Order of two Bloch levels at S in an orthorhombic lattice with space group Pccn

A particle in the infinite continuum has H = −∇² + V, with

V = 0.8 C₁ + C₂ + 0.8 C₃
C₁ = sin x sin y
C₂ = cos x cos y cos z
C₃ = sin 2x cos y sin z

The coordinates are the phases bᵢ·r of the cell's reciprocal basis, so ∇² = ∂x² + 1.5∂y² + 0.5∂z², with energies in units of ħ²b₁²/2m. Reciprocal vectors G = (h, j, l) have integer entries, and |G|² = h² + 1.5j² + 0.5l².

At Bloch vector k = (1/2, 1/2, 0), sector A is odd under (x, y, z) → (−x + π, y, z + π) and (x, −y + π, z + π). Sector B is even under (−x, −y, −z), and odd under (x + π, y + π, −z). Bound their lowest levels, E_A and E_B, and Δ = E_B − E_A.

Bounds are rounded outwards (lower ones down, upper ones up), and each term in a sum's upper bound is rounded up. Percentages and bounds on Δ come from the printed numbers.

Term by term V ≥ −(0.8×1 + 1×1 + 0.8×1) = −2.6, and subdividing the cell proves V ≥ v = −1.22.

Sector A has symmetrized waves of kinetic energy 0.625, 1.125, 1.125, …, of which twelve are needed.

function | kinetic energy t | mean square
f₁ = sin(x/2 + y/2) − cos(x/2 − y/2) | 0.625 | 1
f₂ = sin(x/2 + y/2) cos z + cos(x/2 − y/2) cos z | 1.125 | 1/2
f₃ = cos(3x/2 + y/2) + sin(3x/2 − y/2) | 2.625 | 1
f₄ = cos(3x/2 + y/2) cos z − sin(3x/2 − y/2) cos z | 3.125 | 1/2
f₅ = cos(3x/2 + y/2) sin z − sin(3x/2 − y/2) sin z | 3.125 | 1/2
f₆ = cos(x/2 + 3y/2) − sin(x/2 − 3y/2) | 3.625 | 1
f₇ = cos(x/2 + 3y/2) cos z + sin(x/2 − 3y/2) cos z | 4.125 | 1/2
f₈ = sin(3x/2 + 3y/2) + cos(3x/2 − 3y/2) | 5.625 | 1
f₉ = sin(3x/2 + 3y/2) sin z − cos(3x/2 − 3y/2) sin z | 6.125 | 1/2
f₁₀ = sin(3x/2 + 3y/2) cos z − cos(3x/2 − 3y/2) cos z | 6.125 | 1/2
f₁₁ = sin(5x/2 + y/2) sin z + cos(5x/2 − y/2) sin z | 7.125 | 1/2
f₁₂ = cos(5x/2 + 3y/2) sin z + sin(5x/2 − 3y/2) sin z | 10.125 | 1/2

C₁f₁ = (1/4) f₁ + (1/4) f₃ + (1/4) f₆ − (1/4) f₈
C₂f₁ = −(1/4) f₂ − (1/4) f₄ − (1/4) f₇ + (1/4) f₁₀
C₃f₁ = (1/4) f₅ − (1/4) f₉ − (1/4) f₁₁ − (1/4) f₁₂
Vf₁ = 0.2 f₁ − 0.25 f₂ + 0.2 f₃ − 0.25 f₄ + 0.2 f₅ + 0.2 f₆ − 0.25 f₇ − 0.2 f₈ − 0.2 f₉ + 0.25 f₁₀ − 0.2 f₁₁ − 0.2 f₁₂

So f₁ has energy θ = 0.625 + 0.2 = 0.825, and squared couplings (after normalization) w₂ = 0.25²/2 = 0.03125, w₃ = 0.2² = 0.04, w₄ = 0.25²/2 = 0.03125, w₅ = 0.2²/2 = 0.02, w₆ = 0.2² = 0.04, w₇ = 0.25²/2 = 0.03125, w₈ = 0.2² = 0.04, w₉ = 0.2²/2 = 0.02, w₁₀ = 0.25²/2 = 0.03125, w₁₁ = 0.2²/2 = 0.02 and w₁₂ = 0.2²/2 = 0.02. W = V − v is nonnegative with mean 1.42 in f₁, so Cauchy–Schwarz gives W ≥ |Wf₁⟩⟨Wf₁|/⟨f₁, Wf₁⟩ (Aronszajn). This rank-one term lifts the lowest level of −∇² + v from −0.595 to at least E, for any E between that and the next level, −0.095, at which Σ w/(t + v − E) ≤ 1.42²/(E + 0.595) − 1.42. At E = −0.11 the left side is 0.03125/0.015 + 0.04/1.515 + 0.05125/2.015 + 0.04/2.515 + 0.03125/3.015 + 0.04/4.515 + 0.05125/5.015 + 0.02/6.015 + 0.02/9.015 ≤ 2.084 + 0.027 + 0.026 + 0.016 + 0.011 + 0.009 + 0.011 + 0.004 + 0.003 = 2.191 and the right is at least 2.737, so E_A ≥ −0.11. V averages 0.2 in f₂, so f₁ + u f₂ has energy (0.825 − 0.25 u + 0.6625 u²)/(1 + 0.5 u²), and u = 0.45 gives E_A ≤ 0.77.

Sector B starts at t = 0.625, 1.125, 1.125, …, of which twelve are needed.

function | t | mean square
g₁ = cos(x/2 + y/2) | 0.625 | 1/2
g₂ = cos(x/2 + y/2) cos z | 1.125 | 1/4
g₃ = cos(3x/2 − y/2) | 2.625 | 1/2
g₄ = sin(3x/2 + y/2) sin z | 3.125 | 1/4
g₅ = cos(3x/2 − y/2) cos z | 3.125 | 1/4
g₆ = cos(x/2 − 3y/2) | 3.625 | 1/2
g₇ = cos(x/2 − 3y/2) cos z | 4.125 | 1/4
g₈ = cos(3x/2 + 3y/2) | 5.625 | 1/2
g₉ = cos(3x/2 + 3y/2) cos z | 6.125 | 1/4
g₁₀ = sin(3x/2 − 3y/2) sin z | 6.125 | 1/4
g₁₁ = sin(5x/2 − y/2) sin z | 7.125 | 1/4
g₁₂ = sin(5x/2 + 3y/2) sin z | 10.125 | 1/4

C₁g₁ = −(1/4) g₁ + (1/4) g₃ + (1/4) g₆ − (1/4) g₈
C₂g₁ = (1/4) g₂ + (1/4) g₅ + (1/4) g₇ + (1/4) g₉
C₃g₁ = (1/4) g₄ + (1/4) g₁₀ + (1/4) g₁₁ + (1/4) g₁₂
Vg₁ = −0.2 g₁ + 0.25 g₂ + 0.2 g₃ + 0.2 g₄ + 0.25 g₅ + 0.2 g₆ + 0.25 g₇ − 0.2 g₈ + 0.25 g₉ + 0.2 g₁₀ + 0.2 g₁₁ + 0.2 g₁₂

Here θ = 0.625 − 0.2 = 0.425, and w₂ = 0.25²/2 = 0.03125, w₃ = 0.2² = 0.04, w₄ = 0.2²/2 = 0.02, w₅ = 0.25²/2 = 0.03125, w₆ = 0.2² = 0.04, w₇ = 0.25²/2 = 0.03125, w₈ = 0.2² = 0.04, w₉ = 0.25²/2 = 0.03125, w₁₀ = 0.2²/2 = 0.02, w₁₁ = 0.2²/2 = 0.02 and w₁₂ = 0.2²/2 = 0.02. Now W has mean 1.02, and E = −0.13 lies between −0.595 and −0.095. The sum is 0.03125/0.035 + 0.04/1.535 + 0.05125/2.035 + 0.04/2.535 + 0.03125/3.035 + 0.04/4.535 + 0.05125/5.035 + 0.02/6.035 + 0.02/9.035 ≤ 0.893 + 0.027 + 0.026 + 0.016 + 0.011 + 0.009 + 0.011 + 0.004 + 0.003 = 1.000, against 1.02²/0.465 − 1.02 ≥ 1.217, so E_B ≥ −0.13. V averages −0.2 in g₂, so g₁ + u g₂ has energy (0.425 + 0.25 u + 0.4625 u²)/(1 + 0.5 u²), and u = −0.45 gives E_B ≤ 0.37.

So far −0.9 ≤ Δ ≤ 0.48, which leaves the order open. Now let P project on a sector's n functions of least kinetic energy, listed above or not. Ritz's upper bound ignores the rest. Schur's lower bound keeps the couplings to them, but lowers V to −1.22 among them. Aronszajn's lowers W = V + 1.22 ≥ 0 to WP(PWP)⁻¹PW, and also bounds the second level, which Temple's inequality needs.

sector | n | Ritz (upper) | Schur | Aronszajn | Temple | (upper − best lower)/splitting | time
A | 1 | 0.83 | −0.14 | −0.11 | no bound | 274% | 4 ms
A | 3 | 0.77 | 0.56 | 0.59 | −0.21 | 52% | 4 ms
A | 8 | 0.707 | 0.627 | 0.633 | 0.280 | 22% | 5 ms
A | 18 | 0.665 | 0.650 | 0.650 | 0.526 | 4.4% | 7 ms
A | 41 | 0.65373 | 0.65317 | 0.65318 | 0.64305 | 0.16% | 10 ms
A | 93 | 0.6532297 | 0.6532227 | 0.6532228 | 0.6529778 | 0.0020% | 30 ms
B | 1 | 0.43 | −0.16 | −0.13 | no bound | 163% | 6 ms
B | 3 | 0.369 | 0.277 | 0.287 | −0.287 | 24% | 4 ms
B | 8 | 0.349 | 0.297 | 0.300 | −0.091 | 14% | 4 ms
B | 18 | 0.327 | 0.306 | 0.306 | 0.110 | 6.1% | 5 ms
B | 41 | 0.31002 | 0.30974 | 0.30974 | 0.30384 | 0.082% | 10 ms
B | 93 | 0.3097778 | 0.3097680 | 0.3097681 | 0.3093854 | 0.0028% | 25 ms
B | 213 | 0.30976864 | 0.30976853 | 0.30976853 | 0.30976294 | 3.2×10⁻⁵% | 0.1 s

Hence −0.34346117 ≤ Δ ≤ −0.34345416, and B is lower. Among all the levels at this k (uncertified), E_A is shared by bands 3 and 4 and E_B is shared by bands 1 and 2.

First-order perturbation theory gives Δ = −0.4. Second order gives 0.825 − 0.03125/0.5 − 0.04/2 − 0.05125/2.5 − 0.04/3 − 0.03125/3.5 − 0.04/5 − 0.05125/5.5 − 0.02/6.5 − 0.02/9.5 ≈ 0.6772 for A, which is provably too high, by about 7.0% of |Δ|. For B it gives 0.425 − 0.03125/0.5 − 0.04/2 − 0.05125/2.5 − 0.04/3 − 0.03125/3.5 − 0.04/5 − 0.05125/5.5 − 0.02/6.5 − 0.02/9.5 ≈ 0.2772, which is provably too low, by about 9.5% of |Δ|.

Against E_B ≈ 0.3098, at n = 8 the Ritz value, 0.3482, is 0.0384 too high and the Schur bound, 0.2972, is 0.0126 too low. The omitted part of the state has mean kinetic energy 5.3 and mean potential −0.1 (uncertified), where the bound assumes −1.22. Giving every omitted function the least of their kinetic energies, 3.625, makes the Schur bound 0.2528, which multiplies its error by 4.5. Using the floor −2.6 instead makes the Schur bound 0.2562, which multiplies its error by 4.3.